The monomer–dimer gas on the diamond lattice with two types of bond

The infinite diamond lattice has sites A and B in each cell (r₁,r₂,r₃). With a bare letter meaning cell 0, the bonds of type 1 are the translates of A–B, A–B(−1,0,0) and A–B(0,−1,0); those of type 2 are the translates of A–B(0,0,−1). Dimers cover bonds, no two sharing a site, with activity z on type 1 and 2z on type 2, where z = 1. Bound the pressure p = lim (ln Z)/N per site.

Bounds are rounded outwards (lower ones down, upper ones up). Gaps and percentages come from the printed numbers.

By Heilmann–Lieb the matching polynomial's roots are real, with squares x ≤ 4×4 = 16, as a path continues along bonds of total weight at most 4. So p is the mean of g(x) = ½ ln(1 + x), whose derivatives alternate in sign. By Godsil, ⟨xᵏ⟩ counts closed walks of length 2k on the tree of self-avoiding paths, each outward step weighted by its activity over z.

From any site, the paths of 1, 2, … steps weigh 5, 18, 66, 240, 876, and the closed walks of 2, 4, … steps 5, 5² + 3×4 + 2×3 = 43, 5³ + 2×5×18 + 3×4² + 2×3² + 66 = 437, then 4831 and 56225.
With four rings of 6 bonds per cell, of total weight 13, the mean first departs from that on the tree of all non-reversing paths at k = 6: 677659 − 12×13/2 = 677581.

For k = 0, 1, …, the moments mₖ = ⟨xᵏ⟩ begin 1, 5, 43, 437, 4831, 56225, 677581, 8374133. The means of (16 − x)xᵏ begin 11, 37, 251, 2161, 21071, 222019.

A Gauss, Radau or Lobatto rule replaces the spectrum by a few weighted nodes with the same moments up to order K, fixing none, one or both ends of x's range as nodes. The others are the roots of a polynomial that is orthogonal under the weight which vanishes at those ends. The rule integrates a Hermite interpolant of g, whose remainder has one sign, so rules with a node at 0 give lower bounds and the others upper bounds.
K = 1: Lobatto gives (11/16) g(0) + (5/16) g(16), so p ≥ 0.442.
   Gauss gives g(5), so p ≤ 0.896.
K = 2: Radau gives (18/43) g(0) + (25/43) g(43/5), so p ≥ 0.657.
   Radau gives (121/139) g(37/11) + (18/139) g(16) ≈ 0.6413 + 0.1834, so p ≤ 0.825.
K = 3: Lobatto gives (87/251) g(0) + 0.5918 g(251/37) + (21/341) g(16) ≈ 0 + 0.607 + 0.087, so p ≥ 0.694.
   Gauss, from the roots of 3x² − 37x + 56, gives 0.6326 g((37 − √697)/6) + 0.3674 g((37 + √697)/6) ≈ 0.322 + 0.450, so p ≤ 0.772.
K = 4: Radau, from the roots of 28x² − 447x + 1397, gives (366/1397) g(0) + 0.48882 g(4.2644) + 0.2492 g(11.70) ≈ 0 + 0.4060 + 0.3167, so p ≥ 0.722.
   Radau, from the roots of 116x² − 1207x + 1413, gives 0.5542 g(1.344) + 0.4148 g(9.061) + 0.03102 g(16) ≈ 0.236 + 0.479 + 0.044, so p ≤ 0.759.
K = 5: Lobatto, from the roots of 1413x² − 19768x + 51575, gives 0.2309 g(0) + 0.45105 g(3.4694) + 0.3017 g(10.52) + 0.01632 g(16) ≈ 0 + 0.3377 + 0.3687 + 0.0231, so p ≥ 0.729.
   Gauss, from the roots of 61x³ − 1200x² + 5833x − 4222, gives 0.4439 g(0.8740) + 0.3796 g(6.374) + 0.17646 g(12.424) ≈ 0.1394 + 0.3792 + 0.2291, so p ≤ 0.748.
K = 6: Radau, from the roots of 4222x³ − 98100x² + 643891x − 1042819, gives 0.1886 g(0) + 0.3782 g(2.417) + 0.30194 g(7.9269) + 0.131283 g(12.8915) ≈ 0 + 0.23236 + 0.33048 + 0.17272, so p ≥ 0.7355.
   Radau, from the roots of 31762x³ − 562500x² + 2388661x − 1439149, gives 0.40222 g(0.71942) + 0.36587 g(5.4642) + 0.22331 g(11.526) + 0.008596 g(16) ≈ 0.10900 + 0.34141 + 0.28224 + 0.01218, so p ≤ 0.7449.

Gaps are relative to the last row's midpoint, p ≈ 0.740, and some odd K are skipped.
K | p ≥ | p ≤ | gap/p
6 | 0.7355 | 0.7449 | 1.3%
7 | 0.7371 | 0.7421 | 0.68%
8 | 0.7386 | 0.7413 | 0.36%
10 | 0.73952 | 0.74028 | 0.10%
12 | 0.73976 | 0.74000 | 0.032%
14 | 0.739838 | 0.739907 | 0.0093%
15 | 0.739848 | 0.739887 | 0.0053%
These rules and 15 exact moments took 1 s. The Mayer series begins 5/2 − 43/4 + 437/6 − 4831/8 ≈ −539.3, with growing terms. Over a range of z, K = 8 gives:
z | p ≥ | p ≤
1/4 | 0.348981 | 0.349012
1/2 | 0.52424 | 0.52464
1 | 0.7386 | 0.7413
2 | 0.984 | 0.995
4 | 1.251 | 1.279
10 | 1.623 | 1.690

The covered share of the sites is ρ = ⟨zx/(1 + zx)⟩. Its derivatives in x alternate too, and the rules without the top node are Padé approximants. These are the first few.
ρ ≤ 5z/(1 + 5z) ≤ 0.8334
ρ ≥ 25z/(5 + 43z) ≥ 0.5208
ρ ≤ (15z + 56z²)/(3 + 37z + 56z²) ≤ 0.7396
ρ ≥ (140z + 1031z²)/(28 + 447z + 1397z²) ≥ 0.6255
ρ ≤ (305z + 3377z² + 4222z³)/(61 + 1200z + 5833z² + 4222z³) ≤ 0.6985
K = 15 gives 0.67350 ≤ ρ ≤ 0.67382. The Bethe approximation, which ignores rings, gives p ≈ 0.739749, and that lies 0.013% of p below the lower bound.